Quantum bond vibrations in a C₂₀H₁₄ skeleton with one five-membered ring, one six-membered ring, one seven-membered ring and one eight-membered ring

In a Su–Schrieffer–Heeger model without Coulomb terms, 20 π electrons in all, each of spin ½, move on 20 carbon atoms, bonded along 1–2–3–4–5–6–7–8–9–10–11–1, 3–10, 6–16–15–14–13–12–7, 13–20–19–18–17–14. The one-electron matrix h has −t on each of the 23 bonds, and each t is the coordinate of its own untruncated oscillator, with the potential (t − 1)²/κ and the quantum ω. In units of an unstrained bond's hopping, κ = 0.8 and ω = 0.05. Enclose the ground energy E, counted from the free oscillators' zero-point energy.

Bounds are rounded outwards (lower ones down, upper ones up), and both terms of a bond's energy are rounded so as to lower it. The tables' gaps come from the printed numbers.

At t = 1, det(x + h) = x²⁰ − 23x¹⁸ + 221x¹⁶ − 2x¹⁵ − 1157x¹⁴ + 30x¹³ + 3612x¹² − 174x¹¹ − 6916x¹⁰ + 498x⁹ + 8035x⁸ − 742x⁷ − 5385x⁶ + 550x⁵ + 1865x⁴ − 170x³ − 267x² + 14x + 9. The occupied Hückel levels are −2.405, −2.252, −1.939, −1.608, −1.376, −1.263, −1.062, −0.850, −0.551, −0.245, which before rounding give −27.101. A Lewis structure that doubles 1–11, 2–3, 4–5, 6–16, 7–8, 9–10, 12–13, 14–15, 17–18, 19–20, at t = 1.8, gives E ≤ −10·2.8 = −28.

At any geometry the electrons' energy is at least −tr|X|, with X = h − μ, and tr|X| ≤ tr(A + XA⁻¹X)/2 for every matrix A > 0. That is quadratic in the t's, so H lies above a set of softened harmonic oscillators. For μ = 0 and a diagonal A, each atom adds −A/2. A bond gains −ct², with c the mean of 1/A on its two atoms, and its ground energy is −c/(1 − κc) + (ω/2)(√(1 − κc) − 1).
A = 2.3, as in McClelland's bound, gives E ≥ −20·1.15 − 23(0.6667 + 0.0049) = −38.4468. Better, take A = 2.2 on the 14 atoms with two bonds and 2.6 on the six atoms with three bonds:
eight bonds of type 2–2: c = 5/11, 1 − κc = 7/11, energy −0.7143 − 0.0051
twelve bonds of type 2–3: c = 60/143, 1 − κc = 95/143, energy −0.6316 − 0.0047
three bonds of type 3–3: c = 5/13, 1 − κc = 9/13, energy −0.5556 − 0.0042
So E ≥ −(14·2.2 + 6·2.6)/2 − 8·0.7194 − 12·0.6363 − 3·0.5598 = −38.2702.

From above, relaxing the bonds to t = 1 + κp, with p the bond order, moves the levels to −3.49, −3.28, −2.83, −2.41, −2.07, −1.89, −1.54, −1.31, −0.86, −0.48, at an elastic cost of 6.640. From the unrounded levels, that determinant gives E ≤ −33.691, and mixing in states with one phonon and one electron–hole pair gives E ≤ −33.737 (50 ms). The unrounded levels' HOMO–LUMO gap goes from 0.434 to 0.778. The tables give upper minus lower bound relative to the upper bound's gain over Hückel, here 6.636. The choice A = |X|, with μ at the Fermi level, makes the inequality exact at one geometry. At the relaxed one its diagonal is 1.96, 1.89, 2.19, 1.89, 1.92, 2.16, 2.24, 1.91, 1.94, 2.19, 1.89, 1.82, 2.28, 2.26, 1.89, 1.96, 1.97, 2.01, 2.02, 1.97. The first two rows are worked above, and each later bound is a separate certificate with a full matrix A.
A | E ≥ | gap
a number | −38.4468 | 71%
by number of bonds | −38.2702 | 68%
|X| with every t ≈ 1.47 | no bound: the oscillators are unstable | undefined
|X| at the relaxed geometry | −33.920 | 2.8%
optimized (0.1 s) | −33.910 | 2.6%

At the relaxed geometry the comparison potential touches the true one and is convex, so for classical nuclei that geometry is the global minimum (to 10⁻⁶ in energy). The optimized A leaves frequencies of 0.33 to 0.83 times ω. Against the determinant it loses 0.219, 3.4% of that in the potential's minimum and 96.6% in zero-point energy, while the phonon admixture gains 0.046. Uncertified:
bonds | Hückel p | relaxed t | mean t in the lower bound
1–2 | 0.67 | 1.56 | 1.55
1–11 | 0.63 | 1.48 | 1.48
2–3, 13–20 | 0.57 | 1.45 | 1.45
3–4 | 0.51 | 1.40 | 1.40
3–10 | 0.48 | 1.39 | 1.38
4–5 | 0.72 | 1.59 | 1.58
5–6 | 0.53 | 1.42 | 1.42
6–7 | 0.47 | 1.38 | 1.37
6–16 | 0.55 | 1.42 | 1.42
7–8 | 0.46 | 1.29 | 1.31
7–12 | 0.65 | 1.57 | 1.56
8–9 | 0.78 | 1.69 | 1.67
9–10 | 0.47 | 1.30 | 1.32
10–11 | 0.62 | 1.53 | 1.52
12–13 | 0.54 | 1.40 | 1.40
13–14 | 0.50 | 1.42 | 1.42
14–15 | 0.52 | 1.39 | 1.39
14–17 | 0.58 | 1.46 | 1.46
15–16 | 0.72 | 1.60 | 1.60
17–18 | 0.70 | 1.58 | 1.57
18–19 | 0.61 | 1.47 | 1.47
19–20 | 0.71 | 1.58 | 1.57

one change | range of relaxed t | E ≥, relaxed A | E ≥, optimized A | E ≤ | gap
ω = 0.03 | as above | −33.829 | −33.825 | −33.719 | 1.6%
ω = 0.3 | as above | −35.055 | −34.862 | −33.926 | 14%
ω = 0.5 | as above | −35.963 | −35.544 | −34.048 | 22%
ω = 1 | as above | −38.234 | −37.091 | −34.286 | 39%
κ = 0.1 | 1.04 to 1.08 | −27.953 | −27.953 | −27.927 | 3.1%
κ = 0.2 | 1.09 to 1.16 | −28.804 | −28.804 | −28.754 | 3.0%
κ = 0.3 | 1.13 to 1.24 | −29.656 | −29.654 | −29.583 | 2.9%
κ = 1.2 | 1.39 to 2.07 | unstable | −37.347 | −37.085 | 2.6%
κ = 1.5 | 1.45 to 2.36 | unstable | −39.979 | −39.656 | 2.6%